Barta's bound for the Heisenberg model on a polyhedron of 12 quadrilaterals and 2 hexagons

For 18 spins 1/2, H = Σ Sᵢ·Sⱼ over 30 bonds: the path 1–2–…–18, 1–6, 1–16, 2–17, 3–12, 4–11, 5–10, 7–10, 7–16, 8–15, 9–14, 11–14, 13–18, 15–18. Bound the lowest energy E with total Sᶻ = 0, and the step from E to the lowest energy with Sᶻ = 1.

Bounds are rounded outwards (lower ones down, upper ones up) unless marked “about”. Errors and the step's range come from the printed bounds.

Rotating the sublattice {1,3,5,7,9,11,13,15,17} by π about z (Marshall) makes every exchange element −1/2, so E ≥ min Hψ/ψ for any ψ > 0 on the 48,620 configurations with 9 spins down. By Lieb–Mattis the ground state has spin (9 − 9)/2 = 0, so E is its energy. If a counts antiparallel bonds, ψ = 1 has Hψ/ψ = 7.5 − a. As a is at most 30 and averages 30×2×9×9/(18×17) = 270/17, −22.5 ≤ E ≤ −8.382.

Take ψ = tᵃ with t = 1.27. Exchanging an antiparallel bond's spins adds −½t^(the change in a) to the diagonal energy. The worst configuration at 11 of the 22 values of a:
a | configurations | down spins of the worst | Hψ/ψ
30 | 2 | {1,3,5,7,9,11,13,15,17} | −7.5 − ½(12t⁻⁴ + 12t⁻⁵ + 6t⁻⁶) ≥ −12.338
25 | 28 | {2,3,5,7,9,11,13,15,16} | −5 − ½(2t + 2 + 2t⁻¹ + 4t⁻² + 2t⁻³ + 5t⁻⁴ + 6t⁻⁵ + 2t⁻⁶) ≥ −11.893
23 | 196 | {1,3,5,7,10,13,14,15,17} | −4 − ½(2t² + 2t + 2 + 2t⁻¹ + 4t⁻² + 2t⁻³ + 7t⁻⁴ + 2t⁻⁵) ≥ −12.047
21 | 992 | {1,3,5,8,10,11,13,15,16} | −3 − ½(t³ + 2t + 7 + t⁻¹ + 4t⁻² + 3t⁻³ + 3t⁻⁴) ≥ −11.737
19 | 3464 | {2,4,6,8,11,12,14,15,16} | −2 − ½(t⁶ + t⁵ + 2t + 3 + 2t⁻¹ + 5t⁻² + 2t⁻³ + 3t⁻⁴) ≥ −11.923
17 | 6748 | {1,2,5,8,11,12,14,15,16} | −1 − ½(t⁵ + 3t² + 5t + 5 + t⁻¹ + 2t⁻²) ≥ −11.760
15 | 7204 | {1,2,3,5,8,9,13,14,15} | −½(t⁶ + t⁵ + t⁴ + t³ + t² + 2t + 5 + t⁻¹ + 2t⁻²) ≥ −11.665
13 | 4256 | {2,3,6…10,12,13} | 1 − ½(t⁶ + t⁵ + t⁴ + 2t³ + 3t² + 2t + 3) ≥ −11.289
11 | 1040 | {1,2,3,4,11,12,14,15,16} | 2 − ½(t⁶ + 3t⁴ + 3t³ + 2t² + 2t) ≥ −9.956
9 | 264 | {1,2,3,5…10} | 3 − ½(t⁶ + 2t⁵ + 2t⁴ + t³ + 2t² + 1) ≥ −8.141
7 | 8 | {1…6,10,11,12} | 4 − ½(t⁶ + t⁵ + 2t⁴ + 2t³ + t²) ≥ −5.207
The other values of a give at least −12.266, so E ≥ −12.338.

For comparison, H is the sum of the stars of 3 and 4 bonds around {1,3,5,7,9,11,13,15,17}, with the minima −(3 + 2)/4 and −(4 + 2)/4, so E ≥ −6×1.25 − 3×1.5 = −12.

The eigenvector certifies −10.99326 ≤ E ≤ −10.99325. Barta's and Rayleigh's bounds, each optimized, with parameters counted after symmetry and errors relative to that upper end:
  tᵃ (1 parameter, 0.1 s): −12.287 (12%) and −10.662 (3.0%)
  a factor per bond (10 parameters, 0.4 s): −11.988 (9.0%) and −10.715 (2.5%)
  + pairs at distance 2 (24 parameters, 0.5 s): −11.891 (8.2%) and −10.810 (1.7%)
  + all pairs (42 parameters, 3 s): −11.565 (5.2%) and −10.873 (1.1%)
Rayleigh's best t is about 1.374, and at its unrounded value Barta's bound is about −15.5.

With 8 spins down, such functions give [−11.156, −10.486]. So by them alone the singlet–triplet gap lies between −11.156 + 10.873 = −0.283 and −10.486 + 11.565 = 1.079, which doesn't even show its sign. That sector's eigenvector certifies [−10.53710, −10.53709], and the two eigenvectors narrow the difference to [0.45615, 0.45617].